Delsarte–Yudin bounds for 16 particles on a circle with the double-Gaussian potential exp(−r²) − 0.25 exp(−0.25r²)

N = 16 classical particles lie on the unit circle in ℝ², and r is the chord between two. The energy E sums exp(−r²) − 0.25 exp(−0.25r²) over all 120 pairs, and E₀ is its minimum. Particles may coincide.

Bounds, including those on the energy's second difference in N, are rounded outwards (lower ones down, upper ones up). Gaps and the slack on the trial come from the printed bounds.

Write exp(−r²) − 0.25 exp(−0.25r²) as f(t), with t = x·y = 1 − r²/2. For a pair at the angle θ put P_k(t) = cos kθ. By the addition theorem, each structure factor S_k = 1 + (1/8) Σ_pairs P_k(t) is a sum of squares. For h = Σ c_k P_k,
E = 128 c₀ − 8 h(1) + Σ_pairs (f − h) + 8 Σ_(k≥1) c_k S_k,
so E₀ ≥ 128 c₀ − 8 h(1) if h ≤ f and c₁, c₂, … ≥ 0. Numerically f = 0.147 + 0.352 P₁ + 0.177 P₂ + 0.0568 P₃ + 0.0137 P₄ + 0.00266 P₅ + 0.000433 P₆ + (6.08×10⁻⁵) P₇ + (7.50×10⁻⁶) P₈ + … No coefficient with 1 ≤ k ≤ 20 is below −10⁻⁵.

Linear programs find h, and interval arithmetic proves h ≤ f. The dual optimum (uncertified) gives a particle w partners at each contact point t, and its first negative S_k shows the least degree worth trying next.
degree | t (w) with w ≥ 0.01 | f(t) | lower bound | next S_k ≤ −0.002 (k ≤ 30) | seconds
1 | −0.067 (15) | −0.028 | −3.4 | S₂ = −14 | 0.05
2 | −1 (5.2), 0.429 (9.8) | −0.074, 0.131 | 7.20 | S₃ = −14 | 0.06
3 | −0.719 (7.8), 0.642 (7.2) | −0.074, 0.28 | 11.47 | S₄ = −14 | 0.06
4 | −1 (3.1), −0.333 (6.2), 0.75 (5.6) | −0.074, −0.059, 0.386 | 12.583 | S₅ = −13 | 0.03
5 | −0.87 (5.2), −0.032 (5.2), 0.812 (4.6) | −0.074, −0.022, 0.459 | 12.8054 | S₆ = −13 | 0.03
7 | −0.926 (3.9), −0.401 (3.9), 0.342 (3.8), 0.875 (3.3) | −0.074, −0.063, 0.088, 0.544 | 12.847235 | S₈ = −12 | 0.04
9 | −0.953 (3.1), −0.601 (3.1), −0.032 (3.1), 0.539 (3), 0.904 (2.6) | −0.074, −0.072, −0.022, 0.199, 0.587 | 12.847929 | S₁₀ = −11 | 0.04
12 | −1 (1.2), …, −0.163 (2.4), 0.293 (2.3), 0.678 (2.2), 0.921 (2.1) | −0.074, …, −0.042, 0.068, 0.312, 0.614 | 12.8479366 | S₁₃ = −8.0 | 0.02

The best of 300 descents has, numerically, the same distances around every particle. Its pairs lie at t = −1 (×8), −0.924 (×16), −0.707 (×16), −0.383 (×16), 0 (×16), 0.383 (×16), 0.707 (×16), 0.924 (×16), where f = −0.07365, −0.07421, −0.07357, −0.06227, −0.01630, 0.1073, 0.3407, 0.6181 (at the unrounded t). Its S_k start 0, 0, 0, 0, 0, 0, 0, 0. Its verified energy gives 12.8479366 ≤ E₀ ≤ 12.8479367. Random positions average 17.670, so the correlation energy (the amount that the upper bound saves) is 4.822. Relative to the correlation energy, the gap is 337% at degree 1, 117% at 2, 29% at 3, 5.5% at 4, 0.88% at 5, 0.015% at 7, 0.00016% at 9 and under 0.0001% at 12.

A short certificate is exactly
h = 0.147242 + 0.35233 P₁ + 0.1768 P₂ + 0.05678 P₃ + 0.01368 P₄ + 0.00266 P₅ + 0.00043 P₆ + 0.00006 P₇ + 0.00001 P₈,
with h ≤ f proved on 12 subintervals. It has h(1) = 0.749992 against f(1) = 0.75, so E₀ ≥ 12.847040. Its slack on the trial is 0.000897. From unrounded values, the S_k supply under 0.1% of that. The table shares out the rest, assigning the trial's pairs to the nearest local minimum of f − h.
t | P₁, P₂, P₃, P₄, P₅, P₆, P₇, P₈ | f | h | pairs | share of slack
−1 | −1, 1, −1, 1, −1, 1, −1, 1 | −0.073654 | −0.073668 | 24 | 32.3%
−0.759 | −0.759, 0.152, 0.528, −0.954, 0.92, −0.442, −0.248, 0.819 | −0.074089 | −0.074090 | 32 | 31.3%
0.059 | 0.059, −0.993, −0.176, 0.972, 0.291, −0.938, −0.402, 0.891 | −0.003887 | −0.003887 | 32 | 12.6%
0.737 | 0.737, 0.086, −0.61, −0.985, −0.842, −0.256, 0.464, 0.941 | 0.371769 | 0.371763 | 32 | 23.8%

The same h gives E₀ ≥ 0.073621N² − 0.374996N for every N.
N | lower | upper
14 | 9.179772 | 9.180452
15 | 10.939785 | 10.940570
16 | 12.847040 | 12.8479367
17 | 14.90153 | 14.90256
18 | 17.10327 | 17.10442
With the best bounds for 16, this puts E₀(17) − 2E₀(16) + E₀(15) between 0.1454 and 0.1473.